Diffusion coefficient of a generalized exclusion process with up to 3 particles a site

Each site of an infinite chain holds 0 to 3 particles. Strings of adjacent sites change at these rates:
10 ⇌ 01: 1 both ways
11 ⇌ 02: 2 both ways
12 ⇌ 03: 4 both ways
20 ⇌ 11: 2 both ways
21 ⇌ 12: 1 both ways
22 ⇌ 13: 3 both ways
30 ⇌ 21: 4 both ways
31 ⇌ 22: 3 both ways
32 ⇌ 23: 1 both ways
In equilibrium the sites are independent, and 0, 1, 2, 3 have probabilities 1/4, 1/4, 1/4, 1/4. Particles are conserved, so there is no gap: if nothing else is conserved, hydrodynamics predicts that a wave of small wave number k relaxes at the rate Dk². Bound the Green–Kubo coefficient D.

Bounds are rounded outwards (lower ones down, upper ones up). Percentages come from the printed bounds, and the one after “at least” is rounded down.

The density is 3/2, and the particle number's variance per site is χ = 5/4. By the Varadhan–Spohn formula, Dχ is the infimum of ΣPc(d + δG)². The sum is over the forward moves, of probability P, rate c and particle displacement d, and δG is the change in any weighted count G of local patterns. G = 0 gives Dχ ≤ (1/16) + (1/16)(2) + (1/16)(4) + (1/16)(2) + (1/16) + (1/16)(3) + (1/16)(4) + (1/16)(3) + (1/16) = 21/16, so D ≤ 21/20.

Upper bounds. Let N count a pattern, with * for any site. Scaling one count optimally removes b²/A, where b = ΣPc·d·δG and A = ΣPc·δG². For G = N(12) − N(21), the flux Pc splits by (d, δG) as (1, −1): 33/64, (1, 0): 75/128, (1, 1): 3/16, (1, 2): 3/128. The distinct gains from a pattern of up to 2 sites that contains no 0, alone or less its mirror image:
G | b | A | D ≤
N(12) | −9/64 | 43/64 | 1.027
N(13) | 5/64 | 65/128 | 1.041
N(23) | −3/32 | 21/64 | 1.029
N(12) − N(21) | −9/32 | 51/64 | 0.9706
N(13) − N(31) | 5/32 | 81/128 | 1.020
N(23) − N(32) | −3/16 | 81/128 | 1.006
Together, N(12) − N(21) and N(23) − N(32) have A = [[102,53], [53,81]]/128 and b = (−9/32, −3/16). The weights −A⁻¹b = (0.301, 0.0990) remove b·A⁻¹b, and give D ≤ 0.9674.

Lower bounds. Take other reversible rates a, of either sign, on the same moves, such that forward minus backward rates in a window equal h(window less its last site) − h(window less its first). Then ΣPa·δG = 0 for every G, and Cauchy–Schwarz gives Dχ ≥ (ΣPad)²/Σ(Pa²/c).
With each rule padded to 2 sites, take a = 6 for 10→01, 5 for 11→02, 12 for 12→03, 5 for 20→11, 11 for 21→12, 6 for 22→13, 12 for 30→21, 6 for 31→22, 7 for 32→23. Then h = 6[1] + 5[2] + 12[3], where brackets test a pattern. So Dχ ≥ (35/8)²/(327/16), and D ≥ 245/327.

Optimizing over all patterns, or all such rates, within a window:
sites | independent choices of a | D ≥ | D ≤ | seconds
2 | 3 | 0.7493 | 0.9673 | <0.01
3 | 3 | 0.7493 | 0.9607 | 0.07
4 | 24 | 0.9402 | 0.9595 | 1
5 | 78 | 0.9468 | – | 2

So 0.9468 ≤ D ≤ 0.9595, a width of 1.3% of the upper bound. The uncorrelated estimate G = 0 is too high by at least 9.4%. With the same rates at other densities (a on 4 sites, G on 3):
density | bound from G = 0 | D ≥ | D ≤
51/410 | 0.9939 | 0.9687 | 0.9696
9/20 | 0.9898 | 0.9139 | 0.9189
51/20 | 1.155 | 1.048 | 1.056
1179/410 | 1.134 | 1.098 | 1.100